Whole electrons as constraints: chloroform (CHCl₃) as the C–Cl1 bond stretches, (6e, 6o)

The model geometry is C3v, with these bond lengths in Å: each C–Cl 1.77; C–H 1.09. Angle: Cl1–C–Cl2 110°. From there C–Cl1 is set to r = 1.77, 3.5, 4.4 and 5.7 Å, the pieces moving rigidly. At each point H is the Coulomb Hamiltonian of 6 electrons in the 6 active orbitals of a ¹A′ CASSCF/6-31G solution, with 26 inner orbitals (16 a′, 10 a″) kept full. This finite model is defined by its integrals in double precision, and its lower bounds say nothing about the continuum.

The active orbitals are rotated to diagonalize their Löwdin population on one side of the bond, A (Cl1), assigned to A if that exceeds ½, and made natural within each side. At 5.7 Å, A has orbital 1 of these (Cs labels):
1 (a′): Cl1 3p
2 (a′): σ(C–Cl2, C–Cl3); Cl2/Cl3 3p 54%, C 2p 25%
3 (a″): σ(C–Cl2, C–Cl3); Cl2/Cl3 3p 62%, C 2p 37%
4 (a′): on C; C 2p 75%, C 2s 14%
5 (a′): σ*(C–Cl2, C–Cl3); Cl2/Cl3 3p 43%, C 2p 31%
6 (a″): σ*(C–Cl2, C–Cl3); C 2p 56%, Cl2/Cl3 3p 35%

E(r) is H's lowest singlet eigenvalue, in millihartree (mEh) from −1416.846 hartree, and the stretching energy is E(5.7 Å) − E(1.77 Å). Do the density-matrix lower bounds share out fractions of an electron, and what does it buy to forbid that?

Energy bounds are rounded outwards (lower ones down, upper ones up). The gaps and percentages that follow come from the printed numbers.

⟨H⟩ is linear in the one- and two-electron density matrices (the moments), so its minimum under conditions that every state obeys is a lower bound, here certified in interval arithmetic. The minimizing moments are called the optimum. With annihilators a, occupations n = a†a and their total N, ⟨B†B⟩ ≥ 0 for any linear combination B of monomials aa (D), a†a† (Q) or a†a (G). For aaa (T1) or a†aa (T2), the three-electron terms cancel in ⟨B†B + BB†⟩ ≥ 0. The moments are spin-invariant, and obey the sum rules ⟨X(N − 6)⟩ = ⟨XS_z⟩ = 0 for X = 1 or a†a.

A count K, meaning a sum of occupations with integer coefficients, has integer eigenvalues, so ⟨(K − j)(K − j − 1)⟩ ≥ 0 for every whole j. This cut is linear in the moments. It says that if ⟨K⟩ has the fractional part f, then K's variance is at least f(1 − f), where G only asks for 0.

Full CI gives a numerically exact trial state Ψ, and a stretching energy of 83.213 mEh. Each lower bound below is followed by its gap to the trial energy, as a share of that. N_A counts the active electrons on A, and is listed by its mean and variance (rounded and uncertified).
r | E ≤ | N_A in Ψ | E ≥ by DQG | its N_A | E ≥ by DQG+T1+T2 | its N_A
1.77 Å | −0.162 | 1.166, 0.378 | −5.53 (6.5%) | 1.164, 0.370 | −0.403 (0.29%) | 1.166, 0.378
3.5 Å | 80.519 | 1.015, 0.020 | 73.43 (8.5%) | 1.016, 0.021 | 80.313 (0.25%) | 1.015, 0.020
4.4 Å | 82.945 | 1.000, 0.000 | 75.96 (8.4%) | 1.001, 0.001 | 82.775 (0.20%) | 1.000, 0.000
5.7 Å | 83.051 | 1.000, 0.000 | 76.08 (8.4%) | 1.001, 0.001 | 82.883 (0.20%) | 1.000, 0.000
At 5.7 Å neither optimum clearly breaks the cut for N_A, but other counts can still be too sharp.

At 5.7 Å, Ψ has the leading weights |122100⟩ 0.963, |111111⟩ 0.012, |102120⟩ 0.0075, |120102⟩ 0.0069 (digits are occupations), and the mean occupations 1.00, 1.97, 1.96, 1.00, 0.04, 0.03. The DQG optimum has 1.00, 1.96, 1.96, 1.00, 0.04, 0.04. A search over coefficients 0 and ±1 now adds, at first one at a time, cuts that are violated by over 0.001 (n with no arrow counts both spins). Each line describes the optimum under the cuts above it, only the first few are shown, and a sum marked ≈ was taken before rounding. From DQG, each line's cut is the best of up to six tried.

From DQG, where E ≥ 76.08:
K = n₂ + n₃↑ + n₄ + n₅ + n₆ − n₁ has the mean 3.0187 and the variance 0.0091, below 0.0187×0.9813 = 0.0184 (in Ψ, 3.0180 and 0.0177). Imposing ⟨(K − 3)(K − 4)⟩ ≥ 0 gives E ≥ 76.31, with 3.3% of the gap closed.
K = n₃↑ + n₅↑ + n₆↑ − n₁ has the mean 0.0200 and the variance 0.0148, below 0.0200×0.9800 = 0.0196 (in Ψ, 0.0165 and 0.0182). Imposing ⟨K(K − 1)⟩ ≥ 0 gives E ≥ 76.37, with 4.2% of the gap closed so far.
K = n₁ + n₅↓ − n₅↑ − n₆↑ has the mean 0.9806 and the variance 0.0163, below 0.9806×0.0194 = 0.0190 (in Ψ, 0.9841 and 0.0200). Imposing ⟨K(K − 1)⟩ ≥ 0 gives E ≥ 76.45, with 5.3% of the gap closed so far.
K = n₁↑ + n₅↑ + n₆↑ − n₅↓ − n₆↓ has the mean 0.5001 and the variance 0.2475, below 0.5001×0.4999 = 0.2500 (in Ψ, 0.5000 and 0.2544). Imposing ⟨K(K − 1)⟩ ≥ 0 gives E ≥ 76.49, with 5.9% of the gap closed so far.

At 3.5 Å, the orbitals are 1 [Cl1 3p, a′], 2 [σ(C–Cl2, C–Cl3), a′], 3 [σ(C–Cl2, C–Cl3), a″], 4 [on C, a′], 5 [σ*(C–Cl2, C–Cl3), a′] and 6 [σ*(C–Cl2, C–Cl3), a″], with the first on A. Ψ has the leading weights |122100⟩ 0.943, |222000⟩ 0.016, |111111⟩ 0.012, |102120⟩ 0.0074, and the mean occupations 1.01, 1.97, 1.96, 0.99, 0.04, 0.03. The DQG optimum has 1.02, 1.96, 1.96, 0.98, 0.04, 0.04.

From DQG, where E ≥ 73.43:
K = n₅↑ + n₆↑ − n₅↓ has the mean 0.0198 and the variance 0.0167, below 0.0198×0.9802 = 0.0194 (in Ψ, 0.0161 and 0.0203). Imposing ⟨K(K − 1)⟩ ≥ 0 gives E ≥ 73.51, with 1.1% of the gap closed.
K = n₁↑ + n₂↑ + n₄↑ has the mean 1.9798 and the variance 0.0173, below 0.9798×0.0202 = 0.0198 (in Ψ, 1.9834 and 0.0182). Imposing ⟨(K − 1)(K − 2)⟩ ≥ 0 gives E ≥ 73.58, with 2.1% of the gap closed so far.

The lower bounds after up to 21 such cuts each (at most 12 a round), with the share of each gap that the cut for N_A alone closes, and that all of them close (– if the search found none violated by over 0.001 at the start, or there was no gap):
r | DQG and cuts | N_A alone | all cuts | DQG+T1+T2 and cuts | N_A alone | all cuts
1.77 Å | −5.40 (6.3%) | – | 2.4% | −0.403 (0.29%) | – | –
3.5 Å | 73.60 (8.3%) | – | 2.4% | 80.313 (0.25%) | – | –
4.4 Å | 76.30 (8.0%) | – | 4.9% | 82.775 (0.20%) | – | –
5.7 Å | 76.52 (7.8%) | – | 6.3% | 82.883 (0.20%) | – | –

At 5.7 Å, DQG with cuts (6.6 s, the whole search included) is still looser than DQG+T1+T2 without (1.3 s). In this orbital space the stretching energy is at least 76.08 − (−0.162) = 76.242 mEh by DQG, and at least 82.883 − (−0.162) = 83.045 by DQG+T1+T2.